Vibrational levels v = 0 to 6 of ¹³³Cs⁷⁹Br

The ¹Σ⁺ state of ¹³³Cs⁷⁹Br, not rotating, is modelled in cm⁻¹ on the whole line by

H = −0.4119 d²/dx² + V, V = 12350y² + 300y³ + 1000y⁴ − 600y⁵, y = 1 − e⁻ˣ < 1.

Here x = 1.1(r − 3.139) for a bond length r in Å, and the reduced mass 49.516 u gives the kinetic coefficient K = 0.4119. V was fitted to CCSD(T)/def2-TZVPP energies from 2.87 to 3.50 Å (rms error 0.7 cm⁻¹ about its unrounded minimum) and made to keep a single well outside that range; the rounded numbers define H.

Enclose the eigenvalues E₀ < … < E₆. Could a single Morse curve have these 7 levels? All claims are about this model, not about experiment.

Bounds, including derived ones and any figure marked "at least", are rounded outwards (lower ones down, upper ones up). Unless stated otherwise, widths and differences come from the printed numbers.

A lower bound on E₆ from a trial function needs one on E₇ first. The Morse curve M = 12440(y + 0.0006)² − 3 lies under V, since V − M ≈ 2.996 − 14.93y − 90y² + 300y³ + 1000y⁴ − 600y⁵ is never negative for y ≤ 1 (Sturm's theorem). Its levels, 143.2506(v + ½) − 0.4119(v + ½)² − 3, are lower bounds by the min–max principle: E₀ ≥ 68.5, E₁ ≥ 210.9, E₂ ≥ 352.5, E₃ ≥ 493.3, E₄ ≥ 633.2, E₅ ≥ 772.4, E₆ ≥ 910.7 and E₇ ≥ 1048.2.

As trial functions take φ_v = exp(−(173.28 − v)x − 173.7e⁻ˣ) L_v^(346.56 − 2v)(347.4e⁻ˣ), with L a Laguerre polynomial. They are the eigenfunctions of a Morse curve close to 12428(y + 0.000461)², and their mean energies ε and variances σ² are rational. Kato's inequalities, ε − σ²/(β − ε) ≤ E_v ≤ ε + σ²/(ε − α) for E_(v−1) ≤ α < ε < β ≤ E_(v+1), pass each level's best bound so far to its neighbour. Going down, the first step is 912.42225 − 1.5680/(1048.2 − 912.42225) for E₆. Going up from E₀ ≤ 71.2493, the first step is 213.19807 + 0.6741/141.94877 for E₁.

v | ε | σ² | lower | upper
0 | 71.24928 | 0.3066 | 71.2471 | 71.2493
1 | 213.19807 | 0.6741 | 213.1933 | 213.2029
2 | 354.44872 | 0.7527 | 354.4433 | 354.4541
3 | 494.99883 | 0.6824 | 494.9939 | 495.0037
4 | 634.84601 | 0.6442 | 634.8413 | 634.8507
5 | 773.98792 | 0.8556 | 773.9817 | 773.9941
6 | 912.42225 | 1.5680 | 912.4107 | 912.4336

Lehmann's method uses all functions at once: if (H − λ)(H − 1048.2) is negative on a j-dimensional space, at least j levels lie between λ and 1048.2, and as at most 7 lie below that, E_(7−j) > λ. Take exp(−(167.28 + k)x − 173.7e⁻ˣ) for k = 0, …, N − 1, which span φ₀ to φ₆ at N = 7. With Ritz values from above, the widths for some of the levels, in parts per million of the fundamental (142.0 cm⁻¹), are as follows. The first row is the table above, and the others are taken before rounding. Only the first row's time includes optimizing the exponents.

functions | E₀ | E₁ | E₃ | E₄ | E₅ | E₆ | time
one each | 15 | 68 | 69 | 66 | 87 | 160 | 700 ms
N = 7 | <0.001 | 0.0020 | 0.12 | 7.3 | 15 | 64 | 10 ms
N = 11 | <0.001 | <0.001 | <0.001 | <0.001 | <0.001 | 0.17 | 10 ms
N = 15 | <0.001 | <0.001 | <0.001 | <0.001 | <0.001 | <0.001 | 10 ms

For v = 2 and 3, ε is provably below E_v (by up to 0.00037), so the mean alone would have been a false upper bound. The best of these enclosures for ¹³³Cs⁷⁹Br, rounded outwards, are:

v | E_v | E_v − 2E_(v−1) + E_(v−2)
0 | [71.24735, 71.24736] | –
1 | [213.19737, 213.19738] | –
2 | [354.44884, 354.44885] | [−0.69857, −0.69853]
3 | [494.99920, 494.99921] | [−0.70113, −0.70109]
4 | [634.84594, 634.84595] | [−0.70364, −0.70360]
5 | [773.98656, 773.98657] | [−0.70614, −0.70610]
6 | [912.41862, 912.41863] | [−0.70858, −0.70854]

A Morse spectrum has equal second differences, so these levels are not one. Extrapolating it from the lowest three gives 15E₂ − 24E₁ + 10E₀ for v = 6. That lies in [912.46898, 912.46947], and is too high by at least 0.050 cm⁻¹.

Gaps and ratios use the printed bounds unless stated. Intermediate decimals and uncertified values are each rounded from full precision.